Shooting with a truncated series for a linear-plus-quadratic potential in four dimensions

(a) A particle in four dimensions has H = −∇² + V with V = r²/20 + r (ħ²/2m = 1). E₀ is its lowest energy. Enclose E₀ with a few terms of a Taylor series.
(b) E₀ is its lowest energy with angular momentum ℓ = 1. The rest is as in (a).

(a) The ground state has no node, so work among radial states. Here ∇²ψ = ψ″ + 3ψ′/r, with weight r³.

Solve (H − E)Pφ = 0 by a series P = Σcₙrⁿ with c₀ = 1, and cut it off, leaving (H − E)Pφ = Rφ. If P > 0 and R ≥ 0, Barta's inequality gives E₀ ≥ E. If R ≤ 0 up to a first zero of P, then Pφ cut off there is a trial state, and E₀ ≤ E.

With E = 14/5 and φ = e^(−3r/2), n(n + 2)cₙ = (3n + 3/2)cₙ₋₁ − (101/20)cₙ₋₂ + cₙ₋₃ + (1/20)cₙ₋₄. So c₁ = (9/2)/3 = 3/2 and c₂ = (45/4 − 101/20)/8 = 31/40. Stopping there,
  P = 31r²/40 + 3r/2 + 1 > 0
  R = 31r⁴/800 + 17r³/20 − 1891r²/800 + 25r/16 = (31/800)r²(r − 1)² + (371/400)r(r − 961/742)² + 3979r/593600 ≥ 0
so E₀ ≥ 14/5 = 2.8.

With E = 16/5 and φ = e^(−3r/2), n(n + 2)cₙ = (3n + 3/2)cₙ₋₁ − (109/20)cₙ₋₂ + cₙ₋₃ + (1/20)cₙ₋₄. So c₁ = (9/2)/3 = 3/2, c₂ = (45/4 − 109/20)/8 = 29/40, c₃ = (609/80 − 327/40 + 1)/15 = 7/240 and c₄ = (63/160 − 3161/800 + 3/2 + 1/20)/24 = −803/9600. Stopping there,
  P(5) = 1 + 15/2 + 145/8 + 175/48 − 20075/384 < 0
  −R = 803r⁶/192000 + 263r⁵/3200 − 100087r⁴/192000 + 14191r³/19200 = (803/192000)r⁴(r − 3)² + (3433/32000)r³(r − 13/5)² + r³(521/37500 − 511r/480000) ≥ 0 up to r = 5
so E₀ ≤ 16/5 = 3.2.

So 2.80 ≤ E₀ ≤ 3.20, a gap of 13% of the zero-point energy. Numerically (uncertified) E₀ ≈ 3.069. On the same scale the lower bound misses it by 8.8%, and the upper by 4.3%.

(b) Writing ψ = rYf(r), with Y a spherical harmonic, makes f a radial function in 6 dimensions, with ∇²f = f″ + 5f′/r and weight r⁵.

With E = 15/4 and φ = e^(−3r/2), n(n + 4)cₙ = (3n + 9/2)cₙ₋₁ − 6cₙ₋₂ + cₙ₋₃ + (1/20)cₙ₋₄. So c₁ = (15/2)/5 = 3/2 and c₂ = (63/4 − 6)/12 = 13/16. Stopping there,
  P = 13r²/16 + 3r/2 + 1 > 0
  R = 13r⁴/320 + 71r³/80 − 133r²/40 + 95r/32 = (13/320)r²(r − 2)² + (21/20)r(r − 93/56)² + 653r/8960 ≥ 0
so E₀ ≥ 15/4 = 3.75.

With E = 5 and φ = e^(−3r/2), n(n + 4)cₙ = (3n + 9/2)cₙ₋₁ − (29/4)cₙ₋₂ + cₙ₋₃ + (1/20)cₙ₋₄. So c₁ = (15/2)/5 = 3/2, c₂ = (63/4 − 29/4)/12 = 17/24, c₃ = (153/16 − 87/8 + 1)/21 = −5/336 and c₄ = (−55/224 − 493/96 + 3/2 + 1/20)/32 = −1609/13440. Stopping there,
  P(4) = 1 + 6 + 34/3 − 20/21 − 3218/105 < 0
  −R = 1609r⁶/268800 + 1619r⁵/13440 − 9553r⁴/10752 + 7759r³/5376 = r³(r − 3)²(1609r/268800 + 21017/134400) + r³(2411/67200 − 551r/134400) ≥ 0 up to r = 4
so E₀ ≤ 5.

So 3.75 ≤ E₀ ≤ 5.00, a gap of 30% of the height above the bottom of the well. Numerically (uncertified) E₀ ≈ 4.145. On the same scale the lower bound misses it by 9.5%, and the upper by 21%.